Stretching zero-point energy of 3-bromo-1-butyne

Consider the 9 bonds of 3-bromo-1-butyne (SMILES C#CC(C)Br), leaving out all other motion: 1 is C–Br (2.009 Å, a = 1.58 Å⁻¹); 2 is C–C (1.452 Å, a = 1.81 Å⁻¹); 3 is C–C (1.212 Å, a = 1.88 Å⁻¹); 4 is C–C (1.526 Å, a = 1.76 Å⁻¹); 5 is C–H (1.099 Å, a = 1.97 Å⁻¹); 6 is C–H (1.074 Å, a = 1.87 Å⁻¹); 7 is C–H (1.103 Å, a = 1.93 Å⁻¹); 8 is C–H (1.099 Å, a = 1.92 Å⁻¹); 9 is C–H (1.099 Å, a = 1.92 Å⁻¹). With Δrᵢ a bond's extension and aᵢ its Morse parameter, let xᵢ = aᵢΔrᵢ ∈ ℝ, pᵢ = −i∂/∂xᵢ and yᵢ = 1 − exp(−xᵢ). Wilson's kinetic matrix and B3LYP/def2-SVP force constants, rounded and without couplings under 0.4%, give symmetric matrices g and f. In cm⁻¹, H = p·gp + y·fy, with

p·gp = 4.04p₁² + 9.2p₂² + 9.93p₃² + 8.7p₄² + 70.4p₅² + 63.4p₆² + 67.5p₇² + 66.8(p₈² + p₉²) − 2.7p₁p₂ − 2.6p₁p₄ − 1.9p₁p₅ − 9.6p₂p₃ − 3.6p₂p₄ − 3.4(p₂p₅ + p₄p₉ + p₇p₈ + p₈p₉) − 9.9p₃p₆ − 3.5p₄p₅ − 3.1p₄p₇ − 3.3(p₄p₈ + p₇p₉),
y·fy = 21900y₁² + 42700y₂² + 122000y₃² + 36100y₄² + 34400y₅² + 46300y₆² + 35500y₇² + 36700(y₈² + y₉²) + 6300y₁y₂ − 1300(y₁y₃ + y₃y₆) + 4000y₁y₄ + 750y₁y₅ + 2800y₂y₃ + 4200y₂y₄ + 1800y₂y₅ − 600y₃y₄ + 1100(y₄y₅ + y₄y₇) + 660y₄y₈ + 840y₄y₉.

Bound its lowest eigenvalue E. All claims are about this model, not about experiment.

Bounds, including any figure marked "at least", are rounded outwards (lower ones down, upper ones up); within lower bounds, ε and d·η/2 are rounded up, and the bonds' energies down. The percentages below come from the printed numbers.

Uncoupled, each bond would be a Morse oscillator with energy √(gᵢᵢfᵢᵢ) − gᵢᵢ/4, in all 296.439 + 624.469 + 1098.181 + 558.244 + 1538.601 + 1697.457 + 1531.108 + 1549.046 + 1549.046 = 10442.591. Since |2gᵢⱼpᵢpⱼ| ≤ ε(gᵢᵢpᵢ² + gⱼⱼpⱼ²) for ε = |gᵢⱼ|/√(gᵢᵢgⱼⱼ), and likewise for f, paying for the cross terms leaves the shares (0.501, 0.006, 0.299, 0.303, 0.805, 0.802, 0.885, 0.879, 0.878) of the gᵢᵢ and (0.797, 0.798, 0.953, 0.815, 0.946, 0.991, 0.984, 0.99, 0.988) of the fᵢᵢ. So E ≥ 187.45 + 43.35 + 586.79 + 277.83 + 1343.86 + 1514.71 + 1429.62 + 1445.92 + 1443.63 = 8273.16, and with one quantum in bond 2 the next level is at least 8359.79.

Completing a square with any vector field F(x) gives p·gp ≥ div F − F·g⁻¹F. Take F = N(y − η) for a matrix N with diagonal d, so that div F = Σdᵢ(1 − yᵢ), and put η = f⁻¹d/2. What remains is a quadratic form, and

E ≥ tr N − d·η/2 whenever f − Nᵀg⁻¹N ⪰ 0.

For N = diag(164, 255.5, 610.4, 315.7, 1436.3, 1528.2, 1469.2, 1480.8, 1480.8) that matrix has the pivots 14000, 31100, 59700, 21500, 3500, 2870, 2920, 2340, 2.51, and E ≥ 8740.9 − 74.31. The choice N = √(gf) makes the matrix vanish. Its trace is half the sum of the harmonic frequencies 537.1, 948.9, 1166.1, 2230.6, 3038.0, 3111.4, 3148.6, 3171.1, 3478.0, which before their rounding is at least 10414.90. It has d = (281.03, 575.71, 1070.62, 546.49, 1555.07, 1708.36, 1547.37, 1565.14, 1565.11) and η = (0.00484, 0.00548, 0.00446, 0.00591, 0.0223, 0.0185, 0.0217, 0.0213, 0.0213), whose unrounded values give d·η/2 ≤ 89.50.

From above, take the product of exp(−bᵢ(1 − mᵢ)xᵢ + bᵢyᵢ), with b = (73.63, 68.13, 110.8, 64.42, 22.11, 27.02, 22.93, 23.44, 23.44) and means ⟨y⟩ = m = (0.00512, 0.00604, 0.00458, 0.00605, 0.0223, 0.0186, 0.0217, 0.0213, 0.0213). Its energy is 5176.66 (kinetic) + 5177.02 (variances) + 90.36 (m·fm). Ritz's method multiplies it by polynomials in y. Each distance below is to the best opposite bound, 10325.40 or 10325.86, relative to the anharmonic correction 89.50.

method | bound | distance | time
N diagonal | ≥ 8666.59 | 1850% | 40 ms
N on bonds that meet (37 entries) | ≥ 10282.4 | 49% | 80 ms
N full (81 entries) | ≥ 10325.40 | 0.51% | 60 ms
degree 0 (1 function) | ≤ 10444.1 | 133% | 50 ms
degree 2 (55 functions) | ≤ 10336.6 | 13% | 70 ms
degree 4 (715 functions) | ≤ 10326.9 | 1.7% | 100 ms
degree 6 (5005 functions) | ≤ 10325.86 | 0.51% | 600 ms

Temple's inequality cannot start, since 8359.79 is 1970 below the trial energy. So 10325.40 ≤ E ≤ 10325.86 for 3-bromo-1-butyne, and the uncoupled value is too high by at least 110.

Forcing some entries of N to zero, and maximizing its trace again, shows what the 5 kinds of pair with the largest |NᵢⱼNⱼᵢ| are worth; the loss is the fall in the lower bound. Couplings are relative to the geometric mean of the diagonal, and the correlation of the y's is the Ritz state's.

pairs | bonds | in g | in f | correlation | loss
(2,3) | C–C, C–C | −0.502 | 0.019 | −0.274 | 410
(3,6) | C–C, C–H | −0.197 | −0.009 | −0.095 | 250
(2,4) | C–C, C–C | −0.201 | 0.053 | −0.135 | 85
(1,4) | C–Br, C–C | −0.219 | 0.071 | −0.147 | 74
(1,2) | C–Br, C–C | −0.221 | 0.103 | −0.171 | 61

For other masses, recalculate the full N, and the Ritz value at degree 6 with b and m adapted to the new g. A deuteron on bond 5 makes g₅₅ = 37.97 and 9916.77 ≤ E ≤ 9917.26. A deuteron on bond 6 makes g₆₆ = 34.18 and 9867.40 ≤ E ≤ 9867.91. A deuteron on bond 7 makes g₇₇ = 36.37 and 9920.36 ≤ E ≤ 9920.82. A deuteron on bond 8 makes g₈₈ = 35.99 and 9915.45 ≤ E ≤ 9915.91. A deuteron on bond 9 makes g₉₉ = 35.99 and 9915.39 ≤ E ≤ 9915.85. In this model deuterium therefore prefers bond 6 (C–H), by at least 47 cm⁻¹.

Gaps and ratios use the printed bounds unless stated. Intermediate decimals and uncertified values are each rounded from full precision. The final lower bound is that of the full N, kept to eight decimals.